He in a trap, lowest ¹Pᵉ state: a two-sided bound from Temple's inequality, and the terms that raise the lower bound

Electrons 1 and 2 move around a fixed nucleus of charge 2. Their distances from it are a and b, and from each other u, and ∇ acts on the coordinates of both. A harmonic trap of frequency 0.8 pulls both towards the nucleus. E is the lowest level with orbital angular momentum 1 and even parity whose spatial wave function is symmetric in 1 and 2. In atomic units
  H = −∇²/2 + V, with V = −2/a − 2/b + 1/u + 8a²/25 + 8b²/25.
The task is to bound E from both sides, without a basis set. Proved bounds are rounded outwards at each step, starting from unrounded values. The window and the final percentages come from the printed energies, and a number after “at most” is rounded up.

Use Hylleraas's coordinates s = a + b, t = a − b and u. Let p = ab, and let c = (a² + b² − u²)/(2ab) be the cosine of the angle at the nucleus. So V = 1/u − 2s/p + 4s²/25 + 4t²/25, and the configurations are |t| ≤ u ≤ s. The Cartesian coordinates x₁, y₁, x₂, y₂ are measured from the nucleus. The lowest state with angular momentum 0 about the z axis is unique and has no nodes beyond those that its symmetry forces, so it is χ times a function of s, t and u that is even in t, where χ = (x₁y₂ − y₁x₂)st. As ∇²χ = 0, ∇²(χf) = χΔf, where Δf = ∇²f + 2∇χ·∇f/χ. Then
  |∇s|² = 2, |∇t|² = 2, |∇u|² = 2, ∇s·∇t = 0, ∇s·∇u = s(1 − c)/u, ∇t·∇u = t(1 + c)/u, Δs = 4/s + 4s/p, Δt = 4/t − 4t/p, Δu = 12/u.

Let E₁ be the next level among states of this form, or the start of their continuum if there is none. On these states (H − E)(H − E₁) ≥ 0, as no level lies between. For a trial state with mean ⟨H⟩ < E₁ and variance σ² = ⟨H²⟩ − ⟨H⟩², that gives
  ⟨H⟩ − σ²/(E₁ − ⟨H⟩) ≤ E ≤ ⟨H⟩ (Temple's inequality).
E₁ may be replaced by a proved lower bound that is still above ⟨H⟩, but not by a variational estimate, which is too high. So first bound E₁ from below.

Leaving out the nonnegative term 1/u can only lower each level. Share the kinetic energy between K = −κ∇²/2 − 2/a − 2/b and L = −η²∇²/2 + 8a²/25 + 8b²/25, with κ + η² = 1.
Take K first. The two particles then move independently in hydrogen-like orbitals of energy −2/(κn²), and the two lowest states of this symmetry are 2p3p and 2p4p. So its two lowest levels are at least K₀ = −13/(18κ) and K₁ = −5/(8κ).
Now take L. This is an oscillator of frequency 0.8η in six dimensions, in which the two lowest states of this symmetry have 4 and 6 quanta. So its two lowest levels are at least L₀ = 5.6η and L₁ = 7.2η.
By Weyl's inequality, E₁ is at least K₁ + L₀ and at least K₀ + L₁. Scan η from 0 to 0.95 in steps of 0.05. Some of the results, including the best, are:
  η | K₁ + L₀ | K₀ + L₁
  0 | −0.63 | −0.73
  0.3 | 0.99 | 1.36
  0.6 | 2.38 | 3.19
  0.9 | 1.75 | 2.67
  0.8 | 2.74 | 3.75
The best is η = 0.8, which proves E₁ ≥ 3.75.

So use E₁ ≥ 3.75. Now take ψ = χP exp(−S). For any function g,
  H(χg exp(−S)) = χ(Wg + ∇S·∇g − Δg/2) exp(−S), with W = V + ΔS/2 − |∇S|²/2.
The variance is the mean square of Hψ/ψ − ⟨H⟩, the deviation of the local energy. Each round shows how much of it lies in a few regions, but chooses its term by scanning a fixed list of 27 terms for P and 4 for S, with S limited to three terms in all. A constant in a denominator is tried at two values, and the better is used. Terms are ranked by the lower bound that they give. The best term, one of the next four, the one with the lowest ⟨H⟩ and a few drawn at random are shortlisted and optimized more thoroughly, and the best of them is kept. A large variational calculation, which is no part of the proof, is done first to set the regions and the constants, to measure gains and to judge when to stop.
The tables below are only computed. Those of the shortlists use unrounded values, and leave out near-ties with the best. For each state that is kept, P is optimized again after S is rounded, and ⟨H⟩ and σ² are enclosed by quadrature with rigorous error bounds.

Start with S = 2s and P = 1.
Then ⟨H⟩ ≈ 3.6125 and σ² ≤ 2.33. Temple's correction is at most 2.33/0.137 ≤ 17.1, which proves −13.5 ≤ E ≤ 3.613.

Round 1. Of six regions, which may overlap, those with the most variance are:
  region | probability | share of σ² | mean deviation there
  min(a, b) < 0.6 | 18% | 59% | 2.0
  s < 2.5 | 14% | 28% | 1.0
  max(a, b) > 3 | 25% | 32% | 0.9
With S = αs, some shortlisted terms for P have these values of ∇S·∇g − Δg/2:
  g = t²/s: −6/s + 6t²/(sp) − 2αt²/s²
  g = u: αs(1 − c)/u − 6/u
  g = t⁴: 8t⁴/p − 20t²
With all the parameters optimized again for each shortlisted term:
  term | its coefficient | ⟨H⟩ | σ² | lower bound
  t²/s in P | −0.25 | 3.3681 | 0.710 | 1.51
  u in P | −0.16 | 3.5264 | 1.42 | −2.85
  s² + t² in S | 0.14 | 3.2168 | 0.0250 | 3.170
  t⁴ in P | −0.0023 | 3.5107 | 1.67 | −3.46
Keep s² + t² in S. Rounded, S = 0.85s + 0.144(s² + t²) and P = 1.
Then ⟨H⟩ ≈ 3.21682 and σ² ≤ 0.0251. Temple's correction is at most 0.0251/0.533 ≤ 0.0471, which proves 3.1697 ≤ E ≤ 3.2169.

Round 2. Of six regions, which may overlap, those with the most variance are:
  region | probability | share of σ² | mean deviation there
  u < 1.5 | 6% | 39% | 0.36
  s < 2.5 | 10% | 35% | 0.15
  c > 0.6 | 10% | 32% | 0.20
With S = αs + β(s² + t²), some shortlisted terms for P have these values of ∇S·∇g − Δg/2:
  g = u³: −24u + 3αsu(1 − c) + 6βs²u(1 − c) + 6βt²u(1 + c)
  g = u³/s: −3u(7 + c)/s + 2u³/(sp) − 2αu³/s² + 3αu(1 − c) + 6βsu(1 − c) + 6βt²u(1 + c)/s − 4βu³/s
With all the parameters optimized again for each shortlisted term:
  term | its coefficient | ⟨H⟩ | σ² | lower bound
  u³ in P | 0.0012 | 3.21585 | 0.0240 | 3.1709
  u/(5 + u) in P | 1.3 | 3.21201 | 0.00845 | 3.1963
  u in S | −0.10 | 3.21275 | 0.0109 | 3.1925
  u³/s in P | 0.014 | 3.21414 | 0.0186 | 3.1794
Keep u/(5 + u) in P. Rounded, S = 0.86s + 0.15(s² + t²) and P = 1 + 1.3u/(5 + u).
Then ⟨H⟩ ≈ 3.21209 and σ² ≤ 0.00851. Temple's correction is at most 0.00851/0.537 ≤ 0.0159, which proves 3.1961 ≤ E ≤ 3.2121.

Round 3. Of six regions, which may overlap, those with the most variance are:
  region | probability | share of σ² | mean deviation there
  min(a, b) < 0.6 | 10% | 34% | −0.03
  s < 2.5 | 10% | 37% | 0.09
  max(a, b) > 3 | 11% | 29% | 0.10
With S = αs + β(s² + t²), some shortlisted terms for P have these values of ∇S·∇g − Δg/2:
  g = t²u²: −2t²(9 + 2c) − 6u² + 4t²u²/p + 2αst²(1 − c) + 4βs²t²(1 − c) + 4βt⁴(1 + c) + 8βt²u²
  g = st²u: −st²(9 + c)/u − 6su − 2t²u/s + 2st²u/p + αs²t²(1 − c)/u + 2αt²u + 2βs³t²(1 − c)/u + 2βst⁴(1 + c)/u + 12βst²u
  g = t²u/s²: −2t²(3 + 2c)/(s²u) − 6u/s² − 2t²u/s⁴ + 8t²u/(s²p) + αt²(1 − c)/(su) − 4αt²u/s³ + 2βt⁴(1 + c)/(s²u) + 2βt²(1 − c)/u
  g = s²u: 2s²(c − 4)/u − 6u − 4s²u/p + αs³(1 − c)/u + 4αsu + 2βs⁴(1 − c)/u + 2βs²t²(1 + c)/u + 8βs²u
  g = t²/(2 + s): −6/(2 + s) + 4t²/(p(2 + s)) + 8βt²/(2 + s) + 2t²/(s(2 + s)²) + 2st²/(p(2 + s)²) − 2αt²/(2 + s)² − 4βst²/(2 + s)² − 2t²/(2 + s)³
With all the parameters optimized again for each shortlisted term:
  term | its coefficient | ⟨H⟩ | σ² | lower bound
  t²u² in P | −0.00088 | 3.211850 | 0.00777 | 3.1974
  1/(1 + 0.5s + 0.5t) + 1/(1 + 0.5s − 0.5t) in P | −4.6 | 3.210560 | 0.00132 | 3.20811
  st²u in P | −0.0013 | 3.211705 | 0.00679 | 3.1991
  t²u/s² in P | 0.11 | 3.210772 | 0.00243 | 3.20626
  s²u in P | −0.0022 | 3.211808 | 0.00748 | 3.1979
  t²/(2 + s) in P | 0.18 | 3.211205 | 0.00461 | 3.20265
Keep 1/(1 + 0.5s + 0.5t) + 1/(1 + 0.5s − 0.5t) in P. Rounded, S = 0.33s + 0.193(s² + t²) and P = 1 − 2.7u/(5 + u) − 4.6(1/(1 + 0.5s + 0.5t) + 1/(1 + 0.5s − 0.5t)).
Then ⟨H⟩ ≈ 3.210555 and σ² ≤ 0.00133. Temple's correction is at most 0.00133/0.539 ≤ 0.00247, which proves 3.20808 ≤ E ≤ 3.21056.

Round 4. Of six regions, which may overlap, those with the most variance are:
  region | probability | share of σ² | mean deviation there
  min(a, b) < 0.6 | 10% | 52% | −0.003
  s < 2.5 | 10% | 34% | 0.010
  c > 0.6 | 9% | 14% | 0.008
With S = αs + β(s² + t²), some shortlisted terms for P have these values of ∇S·∇g − Δg/2:
  g = u: −6/u + αs(1 − c)/u + 2βs²(1 − c)/u + 2βt²(1 + c)/u
  g = s²t²: −6s² − 6t² + 4αst² + 16βs²t²
With all the parameters optimized again for each shortlisted term:
  term | its coefficient | ⟨H⟩ | σ² | lower bound
  u in P | 0.064 | 3.210563 | 0.00130 | 3.20816
  s²t² in P | −0.0010 | 3.210496 | 0.00100 | 3.20864
  t² in S | −0.013 | 3.210449 | 4.54×10⁻⁴ | 3.20961
  t²/(2 + s) in P | 0.55 | 3.210435 | 3.06×10⁻⁴ | 3.20987
Keep t²/(2 + s) in P. Rounded, S = 0.46s + 0.188(s² + t²) and P = 1 + 5u/(5 + u) + 4.6(1/(1 + 0.5s + 0.5t) + 1/(1 + 0.5s − 0.5t)) + 0.57t²/(2 + s).
Then ⟨H⟩ ≈ 3.2104335 and σ² ≤ 3.11×10⁻⁴. Temple's correction is at most 3.11×10⁻⁴/0.539 ≤ 5.77×10⁻⁴, which proves 3.209856 ≤ E ≤ 3.210434.

Round 5. Of six regions, which may overlap, those with the most variance are:
  region | probability | share of σ² | mean deviation there
  min(a, b) < 0.6 | 10% | 37% | −0.014
  max(a, b) > 3 | 11% | 23% | 0.002
  c > 0.6 | 9% | 28% | 0.001
With S = αs + β(s² + t²), some shortlisted terms for P have these values of ∇S·∇g − Δg/2:
  g = st²: −6s − 2t²/s + 2st²/p + 2αt² + 12βst²
  g = u⁴: −36u² + 4αsu²(1 − c) + 8βs²u²(1 − c) + 8βt²u²(1 + c)
  g = u³/s²: −6u(3 + c)/s² − 2u³/s⁴ + 4u³/(s²p) + 3αu(1 − c)/s − 4αu³/s³ + 6βt²u(1 + c)/s² − 8βu³/s² + 6βu(1 − c)
With all the parameters optimized again for each shortlisted term:
  term | its coefficient | ⟨H⟩ | σ² | lower bound
  st² in P | −0.0076 | 3.2104228 | 1.41×10⁻⁴ | 3.210162
  u⁴ in P | 0.00018 | 3.2104282 | 2.93×10⁻⁴ | 3.209886
  u³/s² in P | 0.044 | 3.2104159 | 2.09×10⁻⁴ | 3.210028
  u in P | 0.087 | 3.2104261 | 2.84×10⁻⁴ | 3.209900
  u in S | −0.022 | 3.2104192 | 2.08×10⁻⁴ | 3.210034
Keep st² in P, although u³/s² in P gives a lower ⟨H⟩. Rounded, S = 0.56s + 0.179(s² + t²) and P = 1 + 1.94u/(5 + u) + 1.1(1/(1 + 0.5s + 0.5t) + 1/(1 + 0.5s − 0.5t)) + 0.36t²/(2 + s) − 0.0075st².
Then ⟨H⟩ ≈ 3.2104244 and σ² ≤ 1.44×10⁻⁴. Temple's correction is at most 1.44×10⁻⁴/0.539 ≤ 2.68×10⁻⁴, which proves 3.210156 ≤ E ≤ 3.210425.

Round 6. Of six regions, which may overlap, those with the most variance are:
  region | probability | share of σ² | mean deviation there
  min(a, b) < 0.6 | 10% | 26% | within ±0.0005
  max(a, b) > 3 | 11% | 21% | −0.002
  c > 0.6 | 9% | 25% | 0.005
With S = αs + β(s² + t²), some shortlisted terms for P have these values of ∇S·∇g − Δg/2:
  g = t²/s: −6/s + 6t²/(sp) − 2αt²/s² + 4βt²/s
With all the parameters optimized again for each shortlisted term:
  term | its coefficient | ⟨H⟩ | σ² | lower bound
  t²/s in P | −0.084 | 3.2104190 | 1.30×10⁻⁴ | 3.210179
  t² in S | −0.0072 | 3.2104118 | 8.60×10⁻⁵ | 3.210252
  u in S | −0.022 | 3.2103971 | 4.18×10⁻⁵ | 3.210320
  u² in S | −0.0021 | 3.2104007 | 6.75×10⁻⁵ | 3.210276
  u³/s² in P | 0.017 | 3.2103979 | 5.32×10⁻⁵ | 3.210299
Keep u in S. Rounded, S = 0.556s + 0.18(s² + t²) − 0.022u and P = 1 + 1.34u/(5 + u) + 1/(1 + 0.5s + 0.5t) + 1/(1 + 0.5s − 0.5t) + 0.327t²/(2 + s) − 0.0069st².
Then ⟨H⟩ ≈ 3.21039735 and σ² ≤ 4.30×10⁻⁵. Temple's correction is at most 4.30×10⁻⁵/0.539 ≤ 7.98×10⁻⁵, which proves 3.2103175 ≤ E ≤ 3.2103974.
In one more round, the computed lower bound comes within the search's tolerance of the large calculation's E, and the search stops without proving it.

The window is 8.0×10⁻⁵ wide. The large variational calculation gives E ≈ 3.2103913 and E₁ ≤ 4.93 (computed). So 92% of the window lies below E, and a better bound on E₁ could cut Temple's correction by at most 69%.